Proving Temple's hypothesis for ¹Σ⁺, ³Σ⁺ and ³Π in two electrons on charges 5/2 and 3/2 at R = 1.25 bohr

Two electrons move in the continuum around fixed point charges: X(1) and X(2) are a distance R apart, where R = 1.25. In atomic units Ĥ = h₁ + h₂ + 1/r₁₂, with h = −∇²/2 − (5/2)/r_X(1) − (3/2)/r_X(2). Energies omit the Coulomb energy among the centres, (15/4)/1.25 = 3. The point group is C∞v, of whose rotations about the z axis only multiples of 45° are used to sort the states. In each of the sectors ¹Σ⁺ (totally symmetric), ³Σ⁺ and ³Π (transforming like x), the levels are E₀ ≤ E₁ ≤ …, with each multiplet counted once. How much repulsion must a bound on E₁ keep for Temple's inequality to bound E₀?

Bounds are rounded outwards (lower ones and ρ down, upper ones up). Gaps and widths come from the printed numbers, and the gaps are rounded up.

For a normalized ψ of K symmetrized correlated Gaussians, λ = ⟨Ĥ⟩ is an upper bound and r = (Ĥ − λ)ψ is the residual. If λ < ρ ≤ E₁, then (Ĥ − E₀)(Ĥ − ρ) ≥ 0, which gives Temple's E₀ ≥ λ − ‖r‖²/(ρ − λ). Even with half its kinetic energy, h is certified to stay above −7.7. So with T the electrons' kinetic energy and any s > 0, Ĥ + c ≥ (T + s)/2 for c = 15.4 + s/2. Dividing the product by Ĥ + c discounts the residual's short wavelengths, and gives the weighted bound E₀ ≥ λ − μ(ρ + c)/(ρ − λ) for a certified μ ≥ 2⟨r|(T + s)⁻¹|r⟩. Both norms are rounded up far enough to cover the rounding of λ.

The states of h below −0.39 are counted by the eigenvalues above 1 of its Birman–Schwinger kernel. Expanding that in 1300 Sturmians, with a bound on the rest, shows that eigenvalue number 31 is at most 0.939, so there are only 30: 10×σ + 6×π + 3×δ + φ. Gaussian orbitals |i⟩ approximate those, and 3×σ + 2×π more, marked °, allow for correlation. Bounds on their residuals prove h ≥ Σ eᵢ|i⟩⟨i| − 0.39(1 − P), where P projects on all 37. These are the main ones used below, with their radius about the centre of charge, their mean inverse distance from each kind of centre (which shows where they sit) and their e:

orbital | √⟨r²⟩ | ⟨1/r_X(1)⟩ | ⟨1/r_X(2)⟩ | e
1σ | 0.783 | 2.40 | 0.94 | −4.395
2σ | 1.21 | 1.02 | 1.65 | −2.561
1π | 1.68 | 0.76 | 0.67 | −1.652
3σ | 2.27 | 0.70 | 0.48 | −1.414
4σ | 3.1 | 0.44 | 0.54 | −0.993
5σ | 2.5 | 0.53 | 0.55 | −0.976
2π | 2.7 | 0.46 | 0.47 | −0.911
3π | 3.8 | 0.37 | 0.34 | −0.784
6σ | 4.5 | 0.35 | 0.27 | −0.699
7σ | 5.8 | 0.25 | 0.28 | −0.538
4π | 5.5 | 0.25 | 0.26 | −0.508
7π° | 2.6 | 0.80 | 0.95 | −0.066
12σ° | 2.5 | 1.27 | 1.30 | −0.031
8π° | 2.9 | 1.14 | 0.66 | 0.007
13σ° | 2.7 | 2.18 | 0.68 | 0.174

Without repulsion a configuration has its bare energy, the sum of its e. A state with an electron outside P is only known to lie above −4.395 − 0.39 = −4.785, a ceiling on every bound from these orbitals. Bazley's projection restores part of the repulsion: by Cauchy–Schwarz, 1/r₁₂ is at least the operator that is (Q r₁₂ Q)⁻¹ on a set Q of configurations and 0 elsewhere, so that replacement lowers every level. A bound is set either by an eigenvalue of the matrix inside Q or by something left outside. Q starts from the lowest two configurations. Each later step adds the lowest one outside if that holds the bound down, and otherwise the one that gains most at that step. The first few give a certificate: with their bare energies D on a diagonal and a rounded matrix M ≥ Q r₁₂ Q, completing squares in D + M⁻¹ − x leaves as many negative ones as there are eigenvalues below x. That is done with the exact M⁻¹ and shown rounded, without terms under 0.0005, and rounding M and x can leave it a little below the table's row for the same configurations. The conclusions use each table's last row, and not these short certificates. Each table also shows how far below λ the two bounds on E₀ fall with that ρ, rounded up.

¹Σ⁺ has 13·14/2 (σ⊗σ) + 8·9/2 (π⊗π) + 3·4/2 (δ⊗δ) + 1·2/2 (φ⊗φ) = 134 configurations. With K = 256 (22 s), λ = −7.4366599, ‖r‖² = 0.148, s = 5, c = 17.9 and μ = 1.20×10⁻⁶.

added to Q | its bare energy | ρ set by | ρ | ρ − λ | Temple gap | weighted gap
nothing |  | 1σ 2σ | −6.956 | 0.4806599 | 0.308 | 0.0000274
(1σ)² | −4.395 − 4.395 = −8.790 | 1σ 2σ | −6.956 | 0.4806599 | 0.308 | 0.0000274
1σ 2σ | −4.395 − 2.561 = −6.956 | Q's matrix | −6.143 | 1.2936599 | 0.115 | 0.0000110
1σ 12σ° | −4.395 − 0.031 = −4.426 | Q's matrix | −6.125 | 1.3116599 | 0.113 | 0.0000108
1σ 4σ | −4.395 − 0.993 = −5.388 | Q's matrix | −6.103 | 1.3336599 | 0.111 | 0.0000107
1σ 7σ | −4.395 − 0.538 = −4.933 | Q's matrix | −6.091 | 1.3456599 | 0.110 | 0.0000106
1σ 13σ° | −4.395 + 0.174 = −4.221 | Q's matrix | −6.085 | 1.3516599 | 0.110 | 0.0000105
all 134 |  | Q's matrix | −6.025 | 1.4116599 | 0.105 | 0.0000101

Dropping the repulsion already gives ρ > λ. For the first three, with x = −6.127:

rows of M | rows of M⁻¹, to four decimals | diagonal of D + M⁻¹ − x
0.906  −0.194  −0.014 | 1.1420  0.1762  0.0305 | −1.5210
−0.194  1.302  −0.258 | 0.1762  0.8153  0.1057 | −0.0137
−0.014  −0.258  2.013 | 0.0305  0.1057  0.5105 | 2.2115

The quadratic form is about 2.212(v₃ + 0.014v₁ + 0.048v₂)² − 1.521(v₁ − 0.115v₂)² + 0.0013v₂². Outside Q nothing is below 1σ 3σ at −5.809, so E₁ ≥ −6.127, against the table's −6.125.

³Σ⁺ has 13·12/2 (σ⊗σ) + 8·7/2 (π⊗π) + 3·2/2 (δ⊗δ) = 109 configurations. With K = 256 (19 s), λ = −6.2499461, ‖r‖² = 0.137, s = 5, c = 17.9 and μ = 2.18×10⁻⁶.

added to Q | its bare energy | ρ set by | ρ | ρ − λ | Temple gap | weighted gap
nothing |  | 1σ 3σ | −5.809 | 0.4409461 | 0.311 | 0.0000598
1σ 2σ | −4.395 − 2.561 = −6.956 | 1σ 3σ | −5.809 | 0.4409461 | 0.311 | 0.0000598
1σ 3σ | −4.395 − 1.414 = −5.809 | 1σ 4σ | −5.388 | 0.8619461 | 0.159 | 0.0000317
1σ 4σ | −4.395 − 0.993 = −5.388 | 1σ 5σ | −5.371 | 0.8789461 | 0.156 | 0.0000311
1σ 5σ | −4.395 − 0.976 = −5.371 | Q's matrix | −5.343 | 0.9069461 | 0.152 | 0.0000302
1σ 6σ | −4.395 − 0.699 = −5.094 | Q's matrix | −5.334 | 0.9159461 | 0.150 | 0.0000300
1σ 13σ° | −4.395 + 0.174 = −4.221 | Q's matrix | −5.327 | 0.9229461 | 0.149 | 0.0000297
all 109 |  | Q's matrix | −5.307 | 0.9429461 | 0.146 | 0.0000292

Dropping the repulsion already gives ρ > λ. For the first three, with x = −5.343:

rows of M | rows of M⁻¹, to four decimals | diagonal of D + M⁻¹ − x
1.573  −0.076  −0.268 | 0.6461  0.0184  0.0555 | −0.9669
−0.076  2.148  0.173 | 0.0184  0.4682  −0.0248 | 0.0022
−0.268  0.173  3.062 | 0.0555  −0.0248  0.3328 | 0.2878

The quadratic form is about −0.967(v₁ − 0.019v₂ − 0.057v₃)² + 0.291(v₃ − 0.082v₂)² + 0.0006v₂². Outside Q nothing is below 1σ 5σ at −5.371, so E₁ ≥ −5.371.

³Π has 13·8 (σ⊗π) + 8·3 (π⊗δ) + 3·1 (δ⊗φ) = 131 configurations. With K = 256 (32 s), λ = −5.422537, ‖r‖² = 0.232, s = 5, c = 17.9 and μ = 9.85×10⁻⁶. This ψ also reaches ³Φ, which Bazley's bound puts above −4.785.

added to Q | its bare energy | ρ set by | ρ | ρ − λ | Temple gap | weighted gap
nothing |  | 1σ 2π | −5.306 | 0.116537 | 2.00 | 0.001065
1σ 1π | −4.395 − 1.652 = −6.047 | 1σ 2π | −5.306 | 0.116537 | 2.00 | 0.001065
1σ 2π | −4.395 − 0.911 = −5.306 | 1σ 3π | −5.179 | 0.243537 | 0.953 | 0.000515
1σ 3π | −4.395 − 0.784 = −5.179 | Q's matrix | −4.931 | 0.491537 | 0.472 | 0.000260
1σ 7π° | −4.395 − 0.066 = −4.461 | Q's matrix | −4.927 | 0.495537 | 0.469 | 0.000258
1σ 4π | −4.395 − 0.508 = −4.903 | Q's matrix | −4.925 | 0.497537 | 0.467 | 0.000257
1σ 8π° | −4.395 + 0.007 = −4.388 | Q's matrix | −4.923 | 0.499537 | 0.465 | 0.000256
all 131 |  | Q's matrix | −4.918 | 0.504537 | 0.460 | 0.000254

Dropping the repulsion already gives ρ > λ. For the first three, with x = −4.932:

rows of M | rows of M⁻¹, to four decimals | diagonal of D + M⁻¹ − x
1.766  −0.149  −0.447 | 0.5868  0.0292  0.0714 | −0.5282
−0.149  2.689  0.125 | 0.0292  0.3739  −0.0093 | −0.0001
−0.447  0.125  3.623 | 0.0714  −0.0093  0.2851 | 0.0381

The quadratic form is about −0.528(v₁ − 0.055v₂ − 0.135v₃)² + 0.0478(v₃ − 0.112v₂)² + 0.0009v₂². Outside Q nothing is below 1σ 4π at −4.903, so E₁ ≥ −4.932, against the table's −4.931.

Below, E₀ is enclosed by λ and the smallest gap. Separate Ritz calculations bound E₁ from above. The width of E₀'s enclosure is given relative to the ionization energy (the ion's ground energy, from a separate trial function, less this level's upper bound: −4.394 + 7.436 = 3.042 for ¹Σ⁺, −4.394 + 6.249 = 1.855 for ³Σ⁺, −4.394 + 5.422 = 1.028 for ³Π).

sector | leading configurations of E₀ → E₁ (uncertified) | E₀ | width | E₁ | E₁ − E₀
¹Σ⁺ | (1σ)² (94%) → 1σ 2σ (91%) | [−7.4366700, −7.4366599] | 0.00033% | [−6.025, −5.954] | [1.411, 1.483]
³Σ⁺ | 1σ 2σ (98%) → 1σ 3σ (94%) | [−6.2499753, −6.2499461] | 0.0016% | [−5.307, −5.297] | [0.942, 0.953]
³Π | 1σ 1π (95%) → 1σ 2π (85%) | [−5.422791, −5.422537] | 0.025% | [−4.918, −4.906] | [0.504, 0.517]

The second Ritz value of ψ's Gaussians, −5.294 in ³Σ⁺ and −4.891 in ³Π, is above E₁ and would be a false ρ. The lowest triplet is ³Σ⁺, as the same methods give ³Π ≥ −5.422791, ³Δ ≥ −4.886 and at least −4.785 in every other sector.